Replacing the long-range repulsion in a 12-dot piece of the triangular lattice by a short-range lower bound

The dots, with one orbital each, lie on a triangular grid:

 1   2       3   4
   5   6   7       8   9
        10  11  12

The 16 nearest-neighbour bonds are 1–2, 3–4, 5–6–7, 8–9, 10–11–12, 1–5, 2–5, 2–6, 3–7, 4–8, 6–10, 7–10, 7–11 and 8–12. The Hamiltonian is H = −t Σ hᵢⱼ + U Σ nᵢ↑nᵢ↓ + Σ Vᵢⱼnᵢnⱼ, where hᵢⱼ = Σσ (c†ᵢσ cⱼσ + h.c.) hops along a bond. Here t = 1 and U = 12, so energies are in units of t. The last sum has each pair of dots once. At r spacings apart, Vᵢⱼ is 6/r rounded to 0.01.

E₀ is the lowest energy of this finite extended Hubbard model with three electrons. How much of the repulsion can a short-range model keep, while staying below it as an operator?

Bounds are rounded outwards (lower ones down, upper ones up), and the uniform repulsion W is rounded down. Errors come from the printed numbers.

Up to one-body terms the repulsion is ½Σᵢⱼ Vᵢⱼnᵢnⱼ, with Vᵢᵢ = U. Some of its rows are:
dot 1: 12.00, 6.00, 2.00, 1.50, 6.00, 3.46, 2.27, 1.31, 1.08, 2.27, 1.73, 1.38
dot 2: 6.00, 12.00, 3.00, 2.00, 6.00, 6.00, 3.46, 1.66, 1.31, 3.00, 2.27, 1.73
dot 3: 2.00, 3.00, 12.00, 6.00, 2.27, 3.46, 6.00, 3.46, 2.27, 3.00, 3.46, 3.00
dot 4: 1.50, 2.00, 6.00, 12.00, 1.66, 2.27, 3.46, 6.00, 3.46, 2.27, 3.00, 3.46
dot 5: 6.00, 6.00, 2.27, 1.66, 12.00, 6.00, 3.00, 1.50, 1.20, 3.46, 2.27, 1.66
dot 6: 3.46, 6.00, 3.46, 2.27, 6.00, 12.00, 6.00, 2.00, 1.50, 6.00, 3.46, 2.27

Put xᵢ = nᵢ − ρᵢ, with ρ = (0.43, 0.25, 0.06, 0.09, 0.28, 0.14, 0.27, 0.35, 0.5, 0.3, 0.25, 0.08) rounded from the density of H's numerical ground state, so that Σxᵢ = 0; all eigenvalues below are on such neutral vectors. If V − W is positive semidefinite on them, dropping ½x·(V − W)x can only lower the energy. This is Onsager's argument, and it leaves the repulsion W and a one-body potential. The simpler model's ground state, tried in the full H, also gives an upper bound. A uniform on-site W can be as large as V's least eigenvalue, 3.518, whose charge pattern is (0.16, −0.19, 0.28, −0.23, −0.18, 0.46, −0.44, 0.29, −0.07, −0.19, 0.41, −0.29). With W = 3.51, the dropped term's mean in H's numerical ground state is spread over V's eigenvectors as follows.

eigenvalue v | ⟨x²⟩ along it | ½(v − 3.51)⟨x²⟩
3.518 | 0.2092 | 0.001
4.177 | 0.2339 | 0.078
4.747 | 0.2034 | 0.126
5.226 | 0.3210 | 0.275
5.807 | 0.2529 | 0.290
6.728 | 0.2133 | 0.343
7.169 | 0.2608 | 0.477
9.107 | 0.1846 | 0.517
11.881 | 0.0980 | 0.410
15.301 | 0.0440 | 0.259
21.867 | 0.0228 | 0.209

A small semidefinite program then chooses, for each of three ranges, a W that is positive semidefinite on neutral vectors and makes that mean nearly least, and V − W ⪰ 0 is checked exactly after rounding. The longest-ranged W is not shown. The table has each entry where some W isn't 0.

dot or pair | V | W on-site | W up to one bond
1 | 12.00 | 4.91 | 9.45
2 | 12.00 | 5.52 | 8.12
3 | 12.00 | −0.03 | 7.96
4 | 12.00 | 6.35 | 7.40
5 | 12.00 | 5.56 | 8.26
6 | 12.00 | 0.43 | 6.66
7 | 12.00 | 4.60 | 6.26
8 | 12.00 | 1.92 | 5.97
9 | 12.00 | 8.67 | 8.53
10 | 12.00 | 5.47 | 7.57
11 | 12.00 | 3.53 | 8.17
12 | 12.00 | 4.13 | 7.45
1–2 | 6.00 | 0 | 3.08
1–5 | 6.00 | 0 | 3.25
2–5 | 6.00 | 0 | 2.65
2–6 | 6.00 | 0 | 1.85
3–4 | 6.00 | 0 | 2.59
3–7 | 6.00 | 0 | 1.57
4–8 | 6.00 | 0 | 1.31
5–6 | 6.00 | 0 | 1.71
6–7 | 6.00 | 0 | 1.71
6–10 | 6.00 | 0 | 1.70
7–10 | 6.00 | 0 | 1.66
7–11 | 6.00 | 0 | 1.88
8–9 | 6.00 | 0 | 1.54
8–12 | 6.00 | 0 | 1.61
10–11 | 6.00 | 0 | 2.56
11–12 | 6.00 | 0 | 2.60

Each interacting model's energy is certified by Cholesky factorization in every spin sector, in about 0.04 s. The best determinant found gives 0.1337, which is 0.0967 above the last row's upper bound. Errors are measured from that bound, as shares of this correlation energy.

W | largest eigenvalue of V − W | dropped term's mean in H's state | Σ⟨nᵢ↑nᵢ↓⟩ in the simpler model | E₀ ≥ | E₀ ≤ | lower bound's error
none (Hartree) | 21.87 | 6.573 | 0.39 | −9.6551 | 7.3354 | 10023%
uniform on-site | 18.36 | 2.985 | 0.05 | −4.1174 | 1.8244 | 4296%
on-site | 17.64 | 1.780 | 0.66 | −4.6195 | 10.4299 | 4815%
up to one bond | 9.73 | 0.572 | 0.01 | −0.5887 | 0.1102 | 647%
up to two bonds | 7.87 | 0.252 | 0.01 | −0.2344 | 0.0623 | 281%
all of V | 0.00 | 0.000 | 0.01 | 0.0369 | 0.0370 | –

A lower bound loses the dropped mean plus whatever the simpler model gains by relaxing: in the row “on-site”, 1.780 + 2.8765 = 4.6565. Cutting V off in the fluctuations x, while keeping the one-body potential, isn't safe. Taking U alone or U and the bonds' Vᵢⱼ as W leaves least eigenvalues of −8.48 and −9.21 in V − W, and gives energies of about 5.209 and 0.340, both above E₀.